The order of the low levels of LiHeH⁴⁺ (triangle with sides R and 3R/2 at 120°, R = 1.25 bohr)

Two electrons move in the continuum around fixed nuclei: He is a distance R from Li and H is 3R/2 from it, at an angle of 120°, where R = 1.25. In atomic units Ĥ = h₁ + h₂ + 1/r₁₂, with h = −∇²/2 − 2/r_He − 3/r_Li − 1/r_H. Energies omit the nuclear repulsion, 6/1.25 + 3/1.875 + 2/2.724 ≈ 7.134. The point group is Cs, with He at (1.03, 0, 0), Li at (−0.18, −0.33, 0) and H at (−1.51, 0.99, 0). Levels are numbered 1¹A′, 2¹A′, … in each sector. How much of their order can be proved?

Bounds are rounded outwards (lower ones down, upper ones up). Gaps come from the printed numbers.

The states of h below −1.34 are counted by the eigenvalues above 1 of its Birman–Schwinger kernel. Expanding that in 1518 Sturmians, with a bound on the rest, shows that eigenvalue number 15 is at most 0.972, so there are only 14: 10×a′ + 4×a″. Gaussian orbitals |i⟩ approximate those, and 6×a′ + 2×a″ more allow for correlation. Bounds on their residuals prove h ≥ Σ eᵢ|i⟩⟨i| − 1.34(1 − P), where P projects on all 22. These are the main ones used below, with their radius about the centre of charge, their mean inverse distance from each kind of centre (which shows where they sit) and their e:

orbital | √⟨r²⟩ | ⟨1/r_He⟩ | ⟨1/r_Li⟩ | ⟨1/r_H⟩ | e
1a′ | 0.676 | 0.90 | 2.90 | 0.52 | −6.700
2a′ | 1.19 | 2.10 | 1.06 | 0.40 | −4.425
3a′ | 1.48 | 0.61 | 0.86 | 0.88 | −3.061
1a″ | 1.41 | 0.73 | 0.91 | 0.46 | −2.862
4a′ | 1.8 | 0.59 | 0.86 | 0.60 | −2.618
5a′ | 2.0 | 0.71 | 0.63 | 0.59 | −2.091

Without repulsion a configuration has its bare energy, the sum of its e. A state with an electron outside P is only known to lie above −6.700 − 1.34 = −8.040, a ceiling on every bound from these orbitals. Bazley's projection restores part of the repulsion: by Cauchy–Schwarz, 1/r₁₂ is at least the operator that is (Q r₁₂ Q)⁻¹ on a set Q of configurations and 0 elsewhere, so that replacement lowers every level. Here Q holds all 484 products, and the true Ĥ in the same space gives upper bounds (10 s). Each gap is relative to the level's distance below the one-electron ion at −6.697.

level | leading configuration (uncertified) | its bare energy | lower | upper | gap
1¹A′ | (1a′)² 94% | −6.700 − 6.700 = −13.400 | −11.887 | −11.755 | 2.6%
1³A′ | 1a′ 2a′ over 99% | −6.700 − 4.425 = −11.125 | −10.354 | −10.336 | 0.49%
2¹A′ | 1a′ 2a′ 93% | −6.700 − 4.425 = −11.125 | −10.116 | −10.034 | 2.5%
2³A′ | 1a′ 3a′ 95% | −6.700 − 3.061 = −9.761 | −9.083 | −9.065 | 0.76%
3¹A′ | 1a′ 3a′ 91% | −6.700 − 3.061 = −9.761 | −9.011 | −8.970 | 1.8%
1³A″ | 1a′ 1a″ 97% | −6.700 − 2.862 = −9.562 | −8.827 | −8.805 | 1.0%
1¹A″ | 1a′ 1a″ 93% | −6.700 − 2.862 = −9.562 | −8.750 | −8.704 | 2.3%
3³A′ | 1a′ 4a′ 95% | −6.700 − 2.618 = −9.318 | −8.662 | −8.642 | 1.0%
4¹A′ | 1a′ 4a′ 89% | −6.700 − 2.618 = −9.318 | −8.592 | −8.546 | 2.5%
4³A′ | 1a′ 5a′ 78% | −6.700 − 2.091 = −8.791 | −8.270 | −8.243 | 1.7%
5¹A′ | 1a′ 5a′ 81% | −6.700 − 2.091 = −8.791 | −8.262 | −8.230 | 2.1%

The same calculation puts every other level at −8.166 or above, so exactly 6·1 + 5·3 = 21 states lie lower, counting each level's spin and spatial degeneracy. The proved order is 1¹A′ < 1³A′ < 2¹A′ < 2³A′ < 3¹A′ < 1³A″ < 1¹A″ < 3³A′ < 4¹A′ < {4³A′, 5¹A′}, with overlapping enclosures in braces.

Separate Temple–Lehmann bounds with correlated Gaussians narrow 1¹A′ to [−11.7651763, −11.7651381], 1³A′ to [−10.3381231, −10.3380437], 2¹A′ to [−10.04326, −10.04282] and 1³A″ to [−8.809330, −8.808725].

Where one configuration makes up at least half of both a triplet and a singlet of the same symmetry, the best of these enclosures test Hund's rule. The means are those of the pure configuration in each spin:

configuration | levels | ⟨r₁₂⟩ | ⟨1/r₁₂⟩ | singlet − triplet | lower level
1a′ 2a′ | 1³A′, 2¹A′ | 1.41, 1.22 | 0.801, 1.12 | [0.2947837, 0.2953031] | triplet
1a′ 3a′ | 2³A′, 3¹A′ | 1.60, 1.50 | 0.738, 0.879 | [0.054, 0.113] | triplet
1a′ 1a″ | 1³A″, 1¹A″ | 1.49, 1.36 | 0.795, 0.952 | [0.058725, 0.105330] | triplet
1a′ 4a′ | 3³A′, 4¹A′ | 1.69, 1.63 | 0.698, 0.839 | [0.050, 0.116] | triplet
1a′ 5a′ | 4³A′, 5¹A′ | 1.97, 1.96 | 0.590, 0.625 | [−0.019, 0.040] | undecided